Nine strictly correlated electrons in a harmonic dot

In the continuous plane, nine electrons have the angle-averaged density ρ of oscillator orbitals of unit length. By radial nodes and angular momentum, the occupations are 2 in (0, 0), 4 in (0, 1), 2 in (1, 0) and 1 in (0, 2). Pairs at distance d repel with w = 1/√(d² + 1). V is the least mean repulsion of any plan, a joint distribution of the 9 positions with density ρ.

Bounds on V are rounded outwards (lower ones down, upper ones up), and percentages come from the printed numbers.

A first bound uses only ∫r²ρ = 2·1 + 4·2 + 2·3 + 1·3 = 19. As Σ_{i<j} d² = 9Σ|r_i|² − |Σr_i|², the mean d² of the 36 pairs is at most (1/4)·19 = 4.75, and since w is falling and convex in d², V is at least 36 times w at that d²: V ≥ 15.0.

Upper bounds. The mean number N(r) within r is 1, 2, … at r = 0.532, 0.794, 1.01, 1.21, 1.40, 1.59, 1.80, 2.09. Cut ρ into 1800 thin annuli of equal weight, deal them into 200 equally likely configurations, optimize each one's angles and rotate it at random. Placing electrons at N(r) = t, 1 + t, 2 + t, … for 0 < t < 1 gives V ≤ 17.3040, the zigzag t, 2 − t, 2 + t, 4 − t, 4 + t, … gives 17.2791, and annealing the deal gives 17.2759 (4 s).

Lower bounds. Suppose w ≥ g = u(r) + u(r′) + Σ_{l≤L} K_l(r, r′) cos lθ at all radii and mutual angles θ, where each kernel K_l is positive semidefinite. Summed over all pairs and self-pairs, its term is a sum of squared multipole moments, which average at least those of ρ (zero for l > 0). So V ≥ 8∫ρu + ½∬ρρK₀ − ½Σ∫ρK_l(r, r). A semidefinite program finds g in 18 radial splines, and interval arithmetic checks it everywhere, lowering it slightly where needed. Gaps to the best plan are relative to its repulsion:
L | unknowns | V ≥ | gap | time | g at r = r′ = 1.3
0 | 171 | 13.6697 | 21% | 5 s | 0.359
1 | 342 | 16.4153 | 5.0% | 7 s | 0.476 + 0.156 cos θ
2 | 513 | 17.0759 | 1.2% | 6 s | 0.522 + 0.214 cos θ + 0.050 cos 2θ
3 | 684 | 17.2398 | 0.21% | 7 s | 0.542 + 0.241 cos θ + 0.071 cos 2θ + 0.017 cos 3θ
4 | 855 | 17.2703 | 0.032% | 10 s | 0.551 + 0.253 cos θ + 0.081 cos 2θ + 0.025 cos 3θ + 0.005 cos 4θ
6 | 1197 | 17.2722 | 0.021% | 14 s | 0.554 + 0.258 cos θ + 0.084 cos 2θ + 0.028 cos 3θ + 0.008 cos 4θ + 0.001 cos 5θ
Terms of g under 0.0005 in size are left out.

So 17.2722 ≤ V ≤ 17.2759. What follows is uncertified.

The bound's derivative approximates the Kantorovich potential v = δV/δρ; a trap −v would balance the repulsion. The last three columns are averages over the best plan, for an electron at r and for the count within r:
r | N(r) | ρ | v − v(2.6) | outward force | distance to nearest neighbour | count's variance
0.23 | 0.21 | 1.2 | 2.23 | 0.26 | 0.99 | 0.16
0.4 | 0.59 | 1.1 | 2.16 | 0.45 | 0.92 | 0.24
0.66 | 1.46 | 0.92 | 2.01 | 0.70 | 0.95 | 0.26
0.87 | 2.33 | 0.81 | 1.85 | 0.88 | 1.1 | 0.51
1.1 | 3.42 | 0.73 | 1.62 | 1.1 | 1.0 | 0.47
1.2 | 3.93 | 0.69 | 1.51 | 1.1 | 1.1 | 0.62
1.4 | 5.00 | 0.61 | 1.28 | 1.2 | 1.2 | 0.33
1.6 | 6.05 | 0.50 | 1.04 | 1.2 | 1.2 | 0.40
1.7 | 6.54 | 0.44 | 0.919 | 1.2 | 1.3 | 0.60
1.9 | 7.39 | 0.31 | 0.689 | 1.1 | 1.3 | 0.25
2.3 | 8.47 | 0.12 | 0.272 | 0.97 | 1.6 | 0.25
2.6 | 8.82 | 0.044 | 0 | 0.85 | 1.8 | 0.15

How closely the rounded series for g follow w at r = r′ = 1.3 (rounded and not yet lowered, they can slightly exceed it):
θ | w | L = 1 | L = 2 | L = 4 | L = 6
15° | 0.947 | 0.627 | 0.772 | 0.886 | 0.900
30° | 0.830 | 0.611 | 0.732 | 0.808 | 0.815
45° | 0.709 | 0.586 | 0.673 | 0.707 | 0.708
60° | 0.610 | 0.554 | 0.604 | 0.610 | 0.610
75° | 0.534 | 0.516 | 0.534 | 0.531 | 0.533
90° | 0.478 | 0.476 | 0.472 | 0.475 | 0.478
105° | 0.436 | 0.436 | 0.423 | 0.436 | 0.437
120° | 0.406 | 0.398 | 0.390 | 0.407 | 0.407
150° | 0.370 | 0.341 | 0.362 | 0.370 | 0.369
180° | 0.359 | 0.320 | 0.358 | 0.359 | 0.359

Each program's dual is a relaxed pair distribution. In any plan 9 + 2⟨Σ_{i<j} cos lθ⟩ is a mean square, but these distributions need to keep it nonnegative only for l ≤ L:
l | L = 1 | L = 2 | L = 4 | L = 6 | plan
1 | 0.4 | 0.1 | 0.1 | 0.1 | 0.1
2 | −57 | 1.8 | 0.5 | 0.4 | 0.2
3 | 33 | −47 | 4 | 5 | 6
4 | 62 | 40 | 1.0 | 0.7 | 0.3
5 | −26 | 12 | −10 | 0.7 | 0.3
6 | −26 | 42 | 50 | 40 | 39

Some of the plan's configurations, as radii and angles from the outermost, with their repulsion before rounding:
2.1 at 0°, 2.1 at 167°, 1.7 at 263°, 1.7 at 84°, 1.1 at 314°, 1.1 at 213°, 0.92 at 37°, 0.91 at 130°, 0.16 at 265°: repulsion 17.3
2.3 at 0°, 2.1 at 150°, 1.7 at 256°, 1.5 at 76°, 1.2 at 202°, 1.2 at 310°, 0.85 at 25°, 0.79 at 125°, 0.28 at 256°: repulsion 17.3
2.5 at 0°, 1.9 at 139°, 1.7 at 253°, 1.4 at 71°, 1.3 at 196°, 1.2 at 309°, 0.85 at 17°, 0.68 at 122°, 0.37 at 250°: repulsion 17.3
3.4 at 0°, 1.6 at 95°, 1.5 at 278°, 1.5 at 214°, 1.4 at 157°, 1.1 at 37°, 1.0 at 335°, 0.47 at 248°, 0.44 at 111°: repulsion 16.9
2.8 at 0°, 1.7 at 99°, 1.5 at 219°, 1.5 at 282°, 1.4 at 162°, 1.1 at 43°, 0.98 at 337°, 0.50 at 114°, 0.46 at 245°: repulsion 17.2